Freezing one spin at a time: a lower bound for an acyclic C₁₄H₁₆ dianion in the Hubbard model

The neutral parent is C₁₄H₁₆, with the SMILES [CH2]C(=C)C=CC(=CC=C)C([CH2])=CC=C. Its 14 carbons, numbered in that order, have one π orbital each, and the 13 bonds are 1–2–3, 4–5–6–7–8–9, 10–11, 12–13–14, 2–4, 6–10 and 10–12. The Hamiltonian is H = −t Σ hᵢⱼ + U Σ nᵢ↑nᵢ↓, where hᵢⱼ = Σσ (c†ᵢσ cⱼσ + h.c.) hops along a bond. Here t = 1 and U = 6, so energies are in units of t.

We bound E₀, the lowest energy of this finite lattice model with 16 π electrons, from below using only 14×14 matrices.

Bounds are rounded outwards (lower ones down, upper ones up), unless marked “about”. Gaps and percentages come from the printed numbers.

The Hückel levels are ±2.191, ±1.823, ±1.569, ±1.214, ±0.902, ±0.357 and 0 (twice), so 16 free electrons close a shell below a gap of 0.357. Minimizing the one-body part and the interaction separately gives about −4.11. From above, the best determinant found, which breaks spin symmetry with |n↑ − n↓| up to 0.94, gives 5.942 and a matrix-product state of bond dimension 200 gives E₀ ≤ 3.986, a correlation energy of 1.956.

Every multiplet has a state with eight electrons of each spin. Write H = H↑ + H↓, where H↑ has the up spins' one-body terms and half of the interaction. The down electrons don't move in H↑ (a Falicov–Kimball model), so its minimum is found by freezing them on eight atoms, raising those by 3, and filling the lowest eight levels. H↓ has the same minimum. There are 3,003 patterns, in 2,211 symmetry classes, and all were bounded in interval arithmetic in 0.2 s. These are the lowest eight and the highest two. A bond is cut if just one of its ends holds a frozen electron.

frozen on | equivalent patterns | bonds cut | moving electrons there | energy ≥
{2, 5, 6, 7, 8, 9, 10, 13} | 1 | 8 | 2.46 | 0.9368
{2, 4, 5, 6, 7, 8, 10, 13} | 1 | 7 | 2.43 | 1.0186
{2, 5, 6, 7, 9, 10, 12, 13} | 1 | 8 | 2.44 | 1.0390
{2, 4, 5, 6, 7, 9, 10, 13} | 1 | 8 | 2.46 | 1.0457
{2, 4, 5, 7, 8, 9, 10, 13} | 1 | 9 | 2.48 | 1.0505
{2, 5, 6, 7, 8, 10, 12, 13} | 1 | 7 | 2.41 | 1.0559
{2, 5, 7, 8, 9, 10, 12, 13} | 1 | 9 | 2.47 | 1.0598
{2, 4, 5, 6, 8, 10, 12, 13} | 1 | 7 | 2.42 | 1.0787
{1, 3, 5, 7, 9, 11, 12, 14} | 1 | 11 | 2.77 | 2.8814
{1, 3, 4, 7, 9, 11, 12, 14} | 1 | 11 | 2.75 | 2.9231

With {2, 5, 6, 7, 8, 9, 10, 13} frozen, the filled levels are −0.892, −0.817, −0.320, −0.200, 0 (twice), 1.225 and 1.941, and the next is 3.056. Before rounding, the filled levels add up to the table's first energy, so E₀ ≥ 2×0.9368 = 1.8736. That closes 74% of the distance from −4.11 to the upper bound and leaves 108% of the correlation energy.

Nothing yet makes the frozen and the moving electrons share one density, as the two spins do at Sᶻ = 0 in any multiplet. Adding Σ wᵢ(nᵢ↑ − nᵢ↓) to H↑ and subtracting it from H↓ leaves H unchanged, and keeps the halves mirror images. A moving electron now pays wᵢ and a frozen one −wᵢ. The table gives mean densities per spin and atom for the pattern above, each rounded on its own, and tuned values of w, with w₁ = 0.

equivalent atoms | frozen | moving | trial state | w
1, 3 | 0 | 0.94 | 0.52 | 0
2 | 1 | 0.17 | 0.55 | −0.23
4 | 0 | 0.90 | 0.58 | −0.11
5 | 1 | 0.24 | 0.59 | −0.12
6 | 1 | 0.53 | 0.60 | −0.19
7 | 1 | 0.32 | 0.58 | −0.11
8 | 1 | 0.50 | 0.54 | −0.14
9 | 1 | 0.33 | 0.53 | −0.02
10 | 1 | 0.23 | 0.61 | −0.21
11 | 0 | 0.94 | 0.58 | 0
12 | 0 | 0.89 | 0.64 | −0.12
13 | 1 | 0.13 | 0.59 | −0.15
14 | 0 | 0.93 | 0.57 | −0.02

lowest patterns now | bonds cut | filled levels' sum ≥ | Σw over the pattern | energy ≥
{2, 6, 9, 10, 11, 12, 13, 14} | 6 | 0.5427 | −0.94 | 1.4827
{1, 4, 7, 8, 9, 10, 13, 14} | 8 | 0.7240 | −0.76 | 1.4840
{2, 4, 5, 7, 8, 9, 10, 14} | 8 | 0.5270 | −0.96 | 1.4870
{1, 4, 5, 6, 8, 9, 11, 13} | 8 | 0.7589 | −0.73 | 1.4889
{1, 4, 7, 10, 11, 12, 13, 14} | 6 | 0.7689 | −0.72 | 1.4889
{1, 2, 4, 7, 8, 9, 10, 14} | 7 | 0.6490 | −0.84 | 1.4890

So E₀ ≥ 2×1.4827 = 2.9654, and the gap shrinks by 52%, to 52% of the correlation energy. For other U and electron numbers N the same steps give:

U | N | a lowest pattern at w = 0 | bonds cut | E₀ ≥ | with tuned w | E₀ ≤ (determinant)
−4 | 16 | {1, 3, 4, 6, 8, 11, 12, 14} | 13 | −40.659 | −40.196 | −38.038
0.5 | 16 | {2, 5, 6, 7, 8, 9, 10, 13} | 8 | −14.177 | −13.872 | −13.763
2 | 16 | {2, 5, 6, 7, 8, 9, 10, 13} | 8 | −9.050 | −8.227 | −7.036
4 | 16 | {2, 5, 6, 7, 8, 9, 10, 13} | 8 | −3.258 | −2.192 | 0.343
8 | 16 | {2, 5, 6, 7, 8, 9, 10, 13} | 8 | 6.629 | 7.628 | 10.754
16 | 16 | {2, 4, 5, 6, 7, 8, 10, 13} | 7 | 24.010 | 24.634 | 27.630
6 | 14 | {1, 3, 4, 6, 8, 10, 13} | 12 | −6.547 | −6.547 | −4.194
6 | 18 | {2, 4, 5, 6, 7, 8, 10, 12, 13} | 5 | 11.891 | 13.297 | 16.448